Two unequal rooms joined by two doors

The hard box 0 < x < 13, 0 < y < 10 has a thin hard wall at x = 9, open for 1 < y < 4 and 5 < y < 9. Bound the lowest levels of the continuum −∇².

Bounds, including those on the lowest level's shift, are rounded outwards (lower ones down, upper ones up). Gaps, percentages and the shift come from the printed numbers.

Without the wall, the first levels are 269π²/16900 = 0.1571 and 569π²/16900 = 0.3323. With the doors shut, the first is 181π²/8100 = 0.22054. At energy E, the mode sin qy with q = mπ/10 has κ = √(q² − E), and with unit value at the wall and zero at both ends, its slope drops there by D = κ(coth 9κ + coth 4κ).

Weinstein's method lowers the levels by relaxing ψ = 0 on the wall to the single condition ∫gψ dy = 0. Take g = 1 on (0, 0.75), 5 on (0.75, 1), 10 on (4, 4.25), 5 on (4.25, 4.75), 12 on (4.75, 5), 6 on (9, 9.25) and 1 on (9.25, 10), so that G = ∫g sin qy dy = [1 + 4 cos(3q/4) − 5 cos(q) + 10 cos(4q) − 5 cos(17q/4) + 7 cos(19q/4) − 12 cos(5q) + 6 cos(9q) − 5 cos(37q/4) − cos(10q)]/q. At E = 0.199:

m | κ | D | G | G²/D ≤
1 | 0.31671i | −0.9573 | 8.7913 | −80.73
2 | 0.44248 | 0.9117 | 2.179 | 5.21
3 | 0.8302 | 1.663 | −4.349 | 11.38
4 | 1.175 | 2.350 | −4.353 | 8.07
5 | 1.506 | 3.012 | 8.597 | 24.54
6 | 1.8314 | 3.663 | 4.865 | 6.47
7 | 2.1534 | 4.307 | 0.453 | 0.05
8 | 2.4734 | 4.947 | −5.325 | 5.74
9 | 2.792 | 5.584 | 3.937 | 2.78
10 | 3.110 | 6.220 | 4.209 | 2.85

The later terms add at most 9.27, for a total of at most −4.37. A negative total means that the constraint removes the one level below E, so λ₁ ≥ 0.199. From above, let ψ solve −∇²ψ = Eψ in each room. Across the doors it is piecewise linear, with 0 at the ends and 2 at 1.5, 4 at 2.5, 3 at 3.5, 5 at 5.5, 6 at 7 and 3 at 8.5. Its transform is F = [−4 sin(q) + 2 sin(3q/2) + 3 sin(5q/2) + 5 sin(7q/2) − 6 sin(4q) − 10 sin(5q) + 28/3 sin(11q/2) + 8/3 sin(7q) + 4 sin(17q/2) − 6 sin(9q)]/q². At E = 0.203:

m | κ | D | F | F²D ≤
1 | 0.32296i | −1.257 | 19.044 | −455.8
2 | 0.43793 | 0.9034 | −5.938 | 31.9
3 | 0.8278 | 1.658 | 5.865 | 57.1
4 | 1.173 | 2.346 | 5.069 | 60.3
5 | 1.505 | 3.010 | −7.085 | 151.1
6 | 1.8303 | 3.661 | −3.338 | 40.8
7 | 2.1525 | 4.305 | −0.652 | 1.9
8 | 2.4726 | 4.945 | 2.400 | 28.5
9 | 2.7913 | 5.583 | −1.158 | 7.5
10 | 3.109 | 6.218 | −0.946 | 5.6

The later terms add at most 53.4, for a total of at most −17.7. This has the sign of ∫|∇ψ|² − Eψ², so λ₁ ≤ 0.203. With several functions of each kind the sums become matrices, whose negative eigenvalues count the levels. The first row below starts afresh, with a constant g on each piece of wall and a single hat function in each door, and later rows subdivide these, most finely near the wall's tips.

functions g, ψ | λ₁ | λ₂ | λ₃ | λ₄ | λ₁'s gap/shift | time
3, 2 | 0.1986 to 0.2070 | 0.425 to 0.468 | 0.481 to 0.506 | 0.6296 to 0.6367 | 42% | 0.1 s
10, 10 | 0.1998 to 0.2017 | 0.4330 to 0.4415 | 0.4877 to 0.4918 | 0.6309 to 0.6322 | 9.6% | 0.1 s
20, 22 | 0.20043 to 0.20085 | 0.4355 to 0.4376 | 0.4890 to 0.4902 | 0.6312 to 0.6316 | 2.1% | 0.2 s
44, 44 | 0.200604 to 0.200644 | 0.4363 to 0.4366 | 0.4895 to 0.4896 | 0.6313 to 0.6315 | 0.20% | 0.4 s

The shift of λ₁ from the shut room is 0.01989 to 0.01994, and the table divides by the first. That is 31% of what removing the wall would give, with 70% of it open.